Quantum free energy of two trapped particles with a double-well bond at T = 1

With ħ and Boltzmann's constant 1, H = (p_x² + p_y²)/2 + V on the whole plane, and V = x² + y² − 2(x − y)² + (1/2)(x − y)⁴. Bound F = −T ln Z, where Z = tr e^(−H/T).

Bounds are rounded outwards (lower ones down, upper ones up), and the gaps between them come from the printed numbers, unless stated otherwise.

Expanded, V = (1/2)x⁴ − 2x³y + 3x²y² − 2xy³ + (1/2)y⁴ − x² + 4xy − y².

Take a Gaussian state centred at 0 with covariances [1/2, 1/8; 1/8, 1/2] in position and [5/4, 0; 0, 5/4] in momentum. By Wick, ⟨x⁴⟩ = 3/4, ⟨x³y⟩ = 3/16, ⟨x²y²⟩ = 9/32, ⟨xy³⟩ = 3/16, ⟨y⁴⟩ = 3/4, ⟨x²⟩ = 1/2, ⟨xy⟩ = 1/8 and ⟨y²⟩ = 1/2, so ⟨H⟩ = 5/4 + 3/8 − 3/8 + 27/32 − 3/8 + 3/8 − 1/2 + 1/2 − 1/2 = 51/32. The covariances' product has eigenvalues (n + ½)² = 15/32, 25/32, and those Bose occupations give the entropy S = Σ[(n + 1)ln(n + 1) − n ln n] ≈ 1.3298. Any state has ⟨H⟩ − TS ≥ F (Gibbs–Bogoliubov), so F ≤ 0.2640.

Oscillator states |n,m⟩ of frequencies 5/3 and 5/3 have ⟨H⟩ = (27/100)n² + (27/25)nm + (27/100)m² + (313/300)n + (313/300)m + 58/75, whose lowest values are 0.773, 2.087, 2.087, 3.940, 3.940, 4.480. By Peierls's inequality their Boltzmann factors sum to at most Z, so all those with n, m ≤ 17 together give F ≤ 0.2681.

From below, V = (4/5)x² + (2/5)xy + (4/5)y² − 81/50 + P with P = (1/2)(x² − 2xy + y² − 9/5)² ≥ 0. Dropping P lowers every level, and leaves a harmonic well with floor −81/50, Hessian [8/5, 2/5; 2/5, 8/5] and ω² = 6/5, 2. The floor plus Σ T ln(2 sinh(ω/2T)), about −1.62000 + 0.14067 + 0.42856, gives F ≥ −1.0508.

Golden–Thompson, tr e^(A+B) ≤ tr e^A e^B, puts F above its classical value: Z ≤ (T/2π) ∫e^(−V/T). The first factor is 0.15915, and interval arithmetic puts the integral at most 8.8742, so F ≥ −0.3453.

Jensen's inequality for paths about their centroid (Feynman–Hibbs) smears V with variance 1/(12T) = 1/12 into (1/2)x⁴ − 2x³y + 3x²y² − 2xy³ + (1/2)y⁴ − (1/2)x² + 3xy − (1/2)y² − 1/8. The same formula then bounds Z from below, with an integral of at least 5.9153, so F ≤ 0.0604.

Another split, picked for its gap in a larger basis, is V = 3x² − 4xy + 3y² − 8 + P with P = (1/2)(x² − 2xy + y² − 4)². Now keep P, and let Π project on the harmonic well's states of few quanta. The levels of ΠHΠ bound F from above. Replacing P by the smaller PΠ(ΠPΠ)⁻¹ΠP (Bazley–Fox) bounds it from below, and changes only finitely many harmonic levels, so the rest sum exactly. Gaps are relative to the estimated mean energy above V's minimum, Δ ≈ 2.56.
quanta | states | F ≥ | F ≤ | gap/Δ | time
1 | 3 | −3.399 | 0.746 | 162% | <0.01 s
2 | 6 | −2.095 | 0.309 | 94% | <0.01 s
4 | 15 | −0.341 | 0.051 | 15% | <0.01 s
6 | 28 | −0.006 | 0.028 | 1.3% | 0.01 s
8 | 45 | 0.0195 | 0.0221 | 0.10% | 0.02 s
12 | 91 | 0.021276 | 0.021312 | 0.0014% | 0.04 s
16 | 153 | 0.0212872 | 0.0212882 | 3.9×10⁻⁵% | 0.08 s
With 28 states the first levels lie in [0.6209, 0.6215], [1.68, 1.70], [2.033, 2.042], [3.09, 3.12], [3.447, 3.456], [4.06, 4.09]. With the first split, 45 states would leave an unrounded gap of 2.7% of Δ. That split's harmonic bound beats the first row's lower bound.

These are the bounds on F over a range of temperatures, with each simple method's parameters chosen anew.
T | harmonic: F ≥ | classical: F ≥ | 153 states | Gaussian: F ≤ | Peierls: F ≤ | Hibbs: F ≤
2 | −3.304 | −2.167 | [−1.939, −1.938] | −1.575 | −1.428 | −1.928
1 | −1.051 | −0.346 | [0.021, 0.022] | 0.264 | 0.269 | 0.061
1/2 | −0.413 | −0.041 | [0.533, 0.534] | 0.697 | 0.694 | 0.652
1/4 | −0.276 | −0.223 | [0.616, 0.617] | 0.750 | 0.749 | 0.911